Bosons with attraction between neighbours on the square tube at filling 1

Each site of the infinite square tube (four legs, joined by a ring of rungs at every step) holds any number of bosons, n = b†b. A site has 2 leg bonds and 2 rung bonds.
H = −Σ_leg K_ij − 2 Σ_rung K_ij − (1/3) Σ_leg n_i n_j − (2/3) Σ_rung n_i n_j + Σ u_i, with K_ij = b_i†b_j + h.c. and u = 8n(n − 1).
Bound e, the lowest energy per site at mean density ⟨n⟩ = 1.

Bounds and percentage ranges are rounded outwards (lower ends down, upper ends up). Gaps and other percentages come from the printed numbers.

Anderson's bound writes H as a sum of overlapping cluster Hamiltonians h, each at least its lowest level. Single bonds need no chemical potential here. Each h conserves N = Σ n, so small N can be diagonalized (levels at or near the minimum are rounded down, to certified floors). For the tail of large N, h is bounded by a sum of one-site floors, since ±K_ij ≤ n_i + n_j, and 2n_i n_j ≤ n_i² + n_j².
A leg bond has h = −K₁₂ − (1/3)n₁n₂ + (1/6)(u₁ + u₂). On |1, 1⟩, |2, 0⟩ (symmetrized) it is [−1/3, −2; −2, 8/3]. For N = 0…2 the lowest levels are 0, −1, −1.3334. For whole n the floor is (7/6)n² − (7/3)n ≥ n − 13/6 on each end, so h ≥ N − 13/3, which is at least −1.3334 from N = 3 on.
A rung bond has 2 times the h of a leg bond.
So e ≥ −1.3334 − 2.6668 ≥ −4.001.

For the star of bonds around a site, let h be 0.61u − 2n at the centre, plus the mean of 0.11u + 0.22n − K − (1/3)n n_centre over its 2 leg neighbours, plus the mean of 0.28u − 0.19n − 2K − (2/3)n n_centre over its 2 rung neighbours. For N = 0…8 the lowest levels are 0, −2.884, −4.001, −4.656, −4.984, −5.0632, −4.782, −4.209, −3.359, and none is below −2.218 from there to N = 11. For whole n the floor is 4.38n² − 9.88n ≥ 2n − 7.5 on the centre, (107/300)n² − 0.83n ≥ 2n − 421/75 on each of 2 tips and (143/150)n² − 2.215n ≥ 2n − 277/60 on each of 2 tips, so h ≥ 2N − 27.96, which is at least −3.96 from N = 12 on. The stars add up to H with u replaced by u − 1.97n, so e ≥ 1.97 − 5.0632 ≥ −3.094.

Trial states bound e from above. The best Gutzwiller product of one-site states that was found has probabilities P(0), P(1), … ≈ 0.160, 0.687, 0.147, 0.006, <0.001, … with |⟨b⟩| = 0.83. From its unrounded amplitudes, on-site energy 2.654, neighbours' interaction −1 and hopping −4.173 give e ≤ −2.519. Products of clusters of 2 sites, holding 1/2 of the rung bonds, give −2.585. Matrix-product states of bond dimension 2, 4, 8 and 12 give −2.675, −2.728, −2.756 and −2.762.

In the table, a cluster's bonds first have equal weights within a class, each with its share of its ends. Then each u, n, K_ij and n_i n_j gets its own weight. The chemical potential is optimized for every entry. Sectors up to the listed N are certified one by one, on symmetric states, which hold the lowest level by Perron–Frobenius. A double star is a bond and every bond that touches it. 'With all neighbours' adds every adjacent site, and all bonds among them. An asterisk means that the tail's floor is reached, so a higher N could do better. Gaps from the reweighted bounds to −2.762 are relative to T = 4.17, the size of the hopping energy in the matrix-product state.
clusters | sites | N ≤ | states in the largest sector | e ≥ (equal) | e ≥ (reweighted) | gap | seconds
bonds | 2, 2 | 24 | 13 | −4.001 | −4.001 | 30% | 0.2
4-rings | 4, 4 | 8 | 45 | −3.298 | −3.289 | 13% | 0.2
stars | 5 | 11 | 448 | −3.129 | −3.094 | 8.0% | 0.7
two 4-rings on one bond | 6, 6, 6 | 11 | 2184 | −3.103 | −3.041 | 6.7% | 2
double stars | 8, 8 | 17 | 58773 | −3.016 | −2.939* | 4.2% | 66
bonds with all neighbours | 8, 8 | 17 | 88605 | −3.002 | −2.927 | 4.0% | 87
sections 2 sites long | 8 | 14 | 7812 | −2.949 | −2.949 | 4.5% | 0.8

Once averaged over the lattice's symmetries, a state has the same ⟨n⟩, ⟨u⟩ and ⟨K⟩ throughout each class, and reweighting exploits that. The optimum of the equally weighted bonds with all neighbours has these uncertified averages:
part | averages | its best share of the class's u or K
α: 2 sites of degree 4 | ⟨n⟩ = 1.00, ⟨u⟩ = 2.29 | 0.01
β: 2 sites of degree 1 | ⟨n⟩ = 0.99, ⟨u⟩ = 1.57 | <0.01
γ: 4 sites of degree 2 | ⟨n⟩ = 1.00, ⟨u⟩ = 2.10 | 0.01
1 leg bond α–α | ⟨K⟩ = 1.27 | 0.02
2 leg bonds α–β | ⟨K⟩ = 1.32 | 0.01
4 rung bonds α–γ | ⟨K⟩ = 1.44 | 0.01
2 leg bonds γ–γ | ⟨K⟩ = 1.37 | <0.01
δ: 2 sites of degree 4 | ⟨n⟩ = 0.99, ⟨u⟩ = 2.15 | 0.65
ε: 4 sites of degree 2 | ⟨n⟩ = 1.00, ⟨u⟩ = 1.95 | 0.15
ζ: 2 sites of degree 2 | ⟨n⟩ = 1.00, ⟨u⟩ = 2.07 | 0.18
1 rung bond δ–δ | ⟨K⟩ = 1.38 | 0.47
4 leg bonds δ–ε | ⟨K⟩ = 1.23 | 0.97
2 rung bonds δ–ζ | ⟨K⟩ = 1.40 | 0.41
2 rung bonds ε–ε | ⟨K⟩ = 1.51 | 0.03
1 rung bond ζ–ζ | ⟨K⟩ = 1.46 | 0.08
After reweighting, ⟨u⟩ = 2.07 to 2.23 on sites, ⟨K⟩ = 1.36 on leg bonds and ⟨K⟩ = 1.43 on rung bonds. Leaving the weights of n, of u or of the bonds unoptimized gives −2.936, −2.982 or −2.992. With all weights free, also making equivalent sites agree on every P(n) up to n = 4 adds nothing visible. Thus −2.927 ≤ e ≤ −2.762, and the Gutzwiller bound is too high by 5.8% to 9.8% of T.

With the hopping scaled by s, using reweighted sections 2 sites long:
s | e ≥ | Gutzwiller e ≤ | its largest |⟨b⟩|
1/4 | −1.093 | −1.000 | 0
1/2 | −1.400 | −1.017 | 0.37
3/4 | −2.015 | −1.579 | 0.73
5/4 | −4.073 | −3.629 | 0.88
3/2 | −5.300 | −4.835 | 0.91
2 | −7.915 | −7.410 | 0.94
As e is concave in s, the true hopping energy at s = 1 is at least (−5.3 + 2.762)/0.5 = −5.076 and at most (−2.762 + 2.015)/0.25 = −2.988.